Random springs in a harmonic triangular lattice: the zero-point energy

Atoms of mass 1 (A) and 3 (B) on an infinite triangular lattice with A atoms on one sublattice and B atoms on the other two move in two dimensions. A spring along the unit vector d costs ½K(d·(x_i − x_j))², with K = 1 to first neighbours (3 springs per atom). Independently, with probability 1/5, each spring has its stiffness multiplied by 3.
Bound the quantum ground-state energy per atom, e, with ħ = 1.

Bounds and ranges, including those in percent, are rounded outwards (lower ends down, upper ends up). Gaps and other percentages come from the printed bounds.

Let ξ = 1 or 3 be the factor on a spring's stiffness, so that ξ_k = ⟨ξᵏ⟩ = 1.4, 2.6, 6.2, 17. With D the force-constant matrix in mass-weighted coordinates, e = ½ tr √D per atom. This is 1.18149 to 1.18167 if every ξ = 1, and 2.04640 to 2.04670 if every ξ = 3. It is jointly concave in the ξ's and, as a trace norm, jointly convex in their square roots. By Jensen's inequality, the uniform crystal with ξ = 1.4 gives e ≤ 1.3982, and that with ξ = 1.314 ≤ ⟨√ξ⟩² gives e ≥ 1.3543. The latter is also the energy of two pure domains, up to rounding.

At most μ₀ = 2 modes per atom can have ω > 0. The moments μ_k = tr Dᵏ per atom are sums over closed walks on the springs. Staying on one has the weight K(1/m_i + 1/m_j), and stepping to another at the same atom ±K/m times the cosine of their angle. Using one spring j times brings a factor ξ_j:
μ₁ = (10/3)ξ₁ = 14/3
μ₂ = 4ξ₂ + (44/9)ξ₁² = 4496/225
μ₃ = (136/27)ξ₃ + (56/3)ξ₁ξ₂ + (241/54)ξ₁³ = 83567/750
μ₄ = (176/27)ξ₄ + (2624/81)ξ₁ξ₃ + (997/54)ξ₂² + (3101/81)ξ₁²ξ₂ − (29/27)ξ₁⁴ ≈ 707.7824

Now 2e sums ω over the modes, and μ_k sums ω²ᵏ. By Hölder's inequality, e ≤ ½√(μ₀μ₁) ≤ 1.5276 and e ≥ ½√(μ₁³/μ₂) ≥ 1.1276. Polynomials that are nonnegative for ω ≥ 0 and have no odd power beyond ω, summed over the modes, do better:
(ω − 1)²(ω − 2.5)²(ω² + 7ω + 14.75) = ω⁶ − 17ω⁴ + 138.1875ω² − 214.375ω + 92.1875 ≥ 0, so 428.75e ≤ 92.1875μ₀ + 138.1875μ₁ − 17μ₂ + μ₃, or e ≤ 1.4017.
ω(ω − 1.5)²(ω − 2.5)²(316ω³ + 2528ω² + 7201ω + 7680) = 316ω⁸ − 5597ω⁶ + 36387.25ω⁴ − 129135.9375ω² + 108000ω ≥ 0, so 216000e ≥ 129135.9375μ₁ − 36387.25μ₂ + 5597μ₃ − 316μ₄, or e ≥ 1.2755.

Such polynomials with n double roots need the moments up to μ_2n, and the best roots are Gauss nodes. The moments are exact, from an expansion in the fluctuations of ξ with the listed number of terms.
n | μ_2n/μ_(2n−1) | terms | e ≥ | e ≤ | gap/upper bound | seconds from n − 1 to n
2 | 6.35 | 1977 | 1.2789 | 1.4011 | 8.7% | 0.005
3 | 7.26 | 22379 | 1.3289 | 1.3813 | 3.8% | 0.04
4 | 7.82 | 234648 | 1.3495 | 1.3757 | 1.9% | 0.5
5 | 8.24 | 2372572 | 1.3561 | 1.3729 | 1.2% | 6
In all, 1.3561 ≤ e ≤ 1.3729.

The random mixture lies 0.1% to 1.4% above two pure domains. At other probabilities, with n = 4 or the domains for the lower bound:
probability | μ₁ | μ₂ | e ≥ | e ≤ | excess over domains
0.1 | 4 | 14.24 | 1.2679 (domains) | 1.2828 | at most 1.2%
0.25 | 5 | 23 | 1.3977 (domains) | 1.4214 | at most 1.7%
0.5 | 20/3 | 356/9 | 1.6178 | 1.6431 | 0.2% to 1.9%
0.75 | 25/3 | 527/9 | 1.8328 | 1.8528 | 0.1% to 1.3%
0.9 | 28/3 | 16004/225 | 1.9599 (domains) | 1.9729 | at most 0.67%